A moment hierarchy for spins 1 on a polyhedron of 2 triangles, 6 quadrilaterals and 6 pentagons

All 18 sites have spin s = 1. H = Σ J Sᵢ·Sⱼ over 30 bonds:
J = 1 on the path 1–2–…–15, 1–6, 1–14, 2–5, 2–17, 3–12, 4–8, 4–11, 6–15, 7–9, 10–13, 10–15, 12–18, 14–16, 16–17, 16–18, 17–18
It has 3.9×10⁸ states and 12 site symmetries. Enclose its ground-state energy E₀.

Bounds are rounded outwards (lower ones down, upper ones up). Gaps and percentages come from the printed bounds.

Luttinger–Tisza. As a matrix, J + diag(μ) ⪰ 0 for μ = 2.82 on {1,3,5,11,13,15}, 3.49 on {2,4,6,10,12,14} and 1.49 on {7,8,9,16,17,18}. Then H + ½Σ μSᵢ² is a sum of squares, and E₀ ≥ −½Σ μ s(s+1) = −½(6×2.82×2 + 6×3.49×2 + 6×1.49×2) ≥ −46.800. With s² instead, unentangled states have ⟨H⟩ ≥ −23.400.

Or split H into solvable pieces and their symmetry images, and add up the minima. S(A) sums the spins on the sites A:
  S₂·S(1,3,5,17) ≥ −1×(4 + 1) = −5 [6 images]
  0.5 S(7,8,9)² ≥ 0; likewise S(16,17,18)²
Subtract the squares' s(s+1) terms, 3×2 = 6. So E₀ ≥ −6×5 − 6 = −36. Luttinger–Tisza's optimum would make S₂·S(1,3,5,17) ≈ −7.0, below its minimum.

Matrix-product states of spin 0 keeping 10, 30, 100 and 300 multiplets (11 s) certify E₀ ≤ −29.426, −29.858, −29.959 and −29.964. From below, minimize ⟨H⟩ over moments that obey ⟨O†O⟩ ≥ 0 for O in a growing span of operators, and two commutator conditions that any ground state meets. Quadratics are Sᵢ·Sⱼ, Sᵢ×Sⱼ and the symmetric traceless tensors SᵢᵃSⱼᵇ (also with i = j). Gaps are relative to the best trial energy, −29.964:
  the identity and the 18 spins, which is Luttinger–Tisza with the best μ (21 moments, <0.1 s): E₀ ≥ −46.703, gap 56%
  + quadratics on the 30 bonds (209 moments, 0.1 s): E₀ ≥ −32.326, gap 7.9%
  + quadratics on 84 pairs within distance 2 (798 moments, 1 s): E₀ ≥ −31.690, gap 5.8%
  + quadratics on all 153 pairs (1116 moments, 3 s): E₀ ≥ −31.348, gap 4.6%
  + ⟨[H, Sᵢ·Sⱼ×Sₖ]⟩ = 0 (1116 moments, 3 s): E₀ ≥ −31.304, gap 4.5%
  + ⟨[O†, [H, O]]⟩ ≥ 0 (1116 moments, 9 s): E₀ ≥ −31.165, gap 4.0%
  + Sᵢ(Sⱼ·Sₖ) and Sᵢ·Sⱼ×Sₖ on connected sites (4136 moments, 37 s): E₀ ≥ −30.679, gap 2.4%
So −1.7044 ≤ E₀/18 ≤ −1.6646. Entanglement gains at least −23.4 + 29.964 = 6.564, and the enclosure's width, 0.715, is 11% of that.

The quadratics gain 15.355 in reaching −31.348. That bound falls to −32.751 (9% of the gain lost) without Sᵢ·Sⱼ, falls to −38.176 (44% of the gain lost) without Sᵢ×Sⱼ and falls to −31.411 (under 1% of the gain lost) without the tensors.

Uncertified mean ⟨Sᵢ·Sⱼ⟩ in the last relaxation (trial state in brackets), for 66 of the 153 pairs:
  distance 1: −1.122 (−1.175) on 12 pairs like 1–2, −1.262 (−1.307) on 6 pairs like 1–6, −0.789 (−0.388) on 6 pairs like 2–17, −0.818 (−0.950) on 6 pairs like 7–8
  distance 2: 0.695 (0.710) on 6 pairs like 1–3, 0.884 (0.886) on 6 pairs like 1–5, 0.457 (0.220) on 6 pairs like 1–7
  distance 3: −0.608 (−0.692) on 12 pairs like 1–4
  distance 4: 0.576 (0.607) on 3 pairs like 1–11
  distance 5: −0.566 (−0.151) on 3 pairs like 7–18
The pieces' gap of 20% arises as the trial state's unrounded correlations give S₂·S(1,3,5,17) ≈ −4.04 against −5 and 0.5 S(7,8,9)² ≈ 0.15 against 0.

With ⟨H⟩ at most the trial energy, quadratics and commutators certify that in any ground state ⟨Sᵢ·Sⱼ⟩, averaged over the 6 pairs like 2–17, is in [−1.316, −0.231], out of [−2, 1]. Likewise S(S+1) ≤ 15.8, so the total spin is at most 3.